The vorticity at which a superconducting disc nucleates in a non-uniform field

The linearized Ginzburg–Landau operator H = (−i∇ − A)² + 4r² acts on the continuum disc r < 1, with ∂ψ/∂r = 0 at r = 1. The field is B = 12r², so A_φ = 3r³. Which angular factor e^(imφ) has the lowest level E, and what is E?

Bounds are rounded outwards (lower ones down, upper ones up). Gaps come from the printed numbers.

The enclosed flux is Φ = 3r⁴ quanta, and sector m has the potential (m − Φ)²/r² + 4r². Since 0 ≤ Φ ≤ 3, any m < 0 or m > 3 has a higher potential everywhere than the nearer of those two, and can't be lowest. Put x = r² and write the radial function as r^|m| f(x). For f > 0 obeying the boundary conditions, a sector's lowest level lies within the range of Hf/f (Barta). When its numerator and denominator are expanded in x^j(1 − x)^(n − j), with n the larger degree, Hf/f is a weighted mean of the ratios of their coefficients. Numerical solutions suggest separating the sectors at 4.5.

m = 0: Hf = −4x f″ − 4f′ + (4x + 9x³)f, with f′(1) = 0.
  f = 6 − 5x + x² + x³, f′ = −5 + 2x + 3x²,
  Hf/f = (20 + 8x − 56x² + 58x³ − 41x⁴ + 9x⁵ + 9x⁶)/(6 − 5x + x² + x³).
The ratios are 20/6 ≈ 3.33, 128/31 ≈ 4.13, 284/66 ≈ 4.30, 314/75 ≈ 4.19, 177/49 ≈ 3.61, 37/18 ≈ 2.06, 7/3 ≈ 2.33, all below 4.5.

m = 1: Hf = −4x f″ − 8f′ − (2x − 9x³)f, with f′(1) = −½f(1).
  f = 8 − 5x + x³, f′ = −5 + 3x²,
  Hf/f = (40 − 16x − 38x² + 72x³ − 47x⁴ + 9x⁶)/(8 − 5x + x³).
The ratios are 40/8 ≈ 5.00, 224/43 ≈ 5.21, 482/95 ≈ 5.07, 560/111 ≈ 5.05, 381/73 ≈ 5.22, 130/26 ≈ 5.00, 20/4 ≈ 5.00, all above 4.5.

m = 2: Hf = −4x f″ − 12f′ − (8x − 9x³)f, with f′(1) = −f(1).
  f = 3 − 3x + x², f′ = −3 + 2x,
  Hf/f = (36 − 56x + 24x² + 19x³ − 27x⁴ + 9x⁵)/(3 − 3x + x²).
The ratios are 36/3 ≈ 12.00, 124/12 ≈ 10.33, 160/19 ≈ 8.42, 115/15 ≈ 7.67, 39/6 ≈ 6.50, 5/1 ≈ 5.00, all above 4.5.

m = 3: Hf = −4x f″ − 16f′ − (14x − 9x³)f, with f′(1) = −(3/2)f(1).
  f = 5 − 3x, f′ = −3,
  Hf/f = (48 − 70x + 42x² + 45x³ − 27x⁴)/(5 − 3x).
The ratios are 48/5 ≈ 9.60, 122/17 ≈ 7.18, 120/21 ≈ 5.71, 111/11 ≈ 10.09, 38/2 ≈ 19.00, all above 4.5.

So the ground state has m = 0. Polynomials fitted to flatten Hf/f about the numerical energies, checked exactly, for it and for m = 1, which lies about 1.49 higher:
degree | E ≥ | E ≤ | m = 1 level ≥ | ≤ | E's gap/splitting | seconds
3 | 3.30 | 3.89 | 5.041 | 5.110 | 0.40 | 0.01
4 | 3.549 | 3.642 | 5.060 | 5.100 | 0.062 | 0.02
6 | 3.5912 | 3.5940 | 5.0796 | 5.0811 | 0.0019 | 0.03
8 | 3.592569 | 3.592630 | 5.080311 | 5.080326 | 4.1e-5 | 0.03
11 | 3.592598866 | 3.592598958 | 5.0803180374 | 5.0803180402 | 6.2e-8 | 0.05

The candidate sectors' lowest levels are about 3.593 (m = 0), 5.080 (m = 1), 7.494 (m = 2) and 11.627 (m = 3).

The lowest sector as B is scaled:
factor | m | lower | upper
0.3 | 0 | 2.0868 | 2.0869
0.55 | 0 | 2.4768 | 2.4769
0.85 | 0 | 3.1774 | 3.1775
1 | 0 | 3.5925 | 3.5926
1.1 | 0 | 3.8834 | 3.8835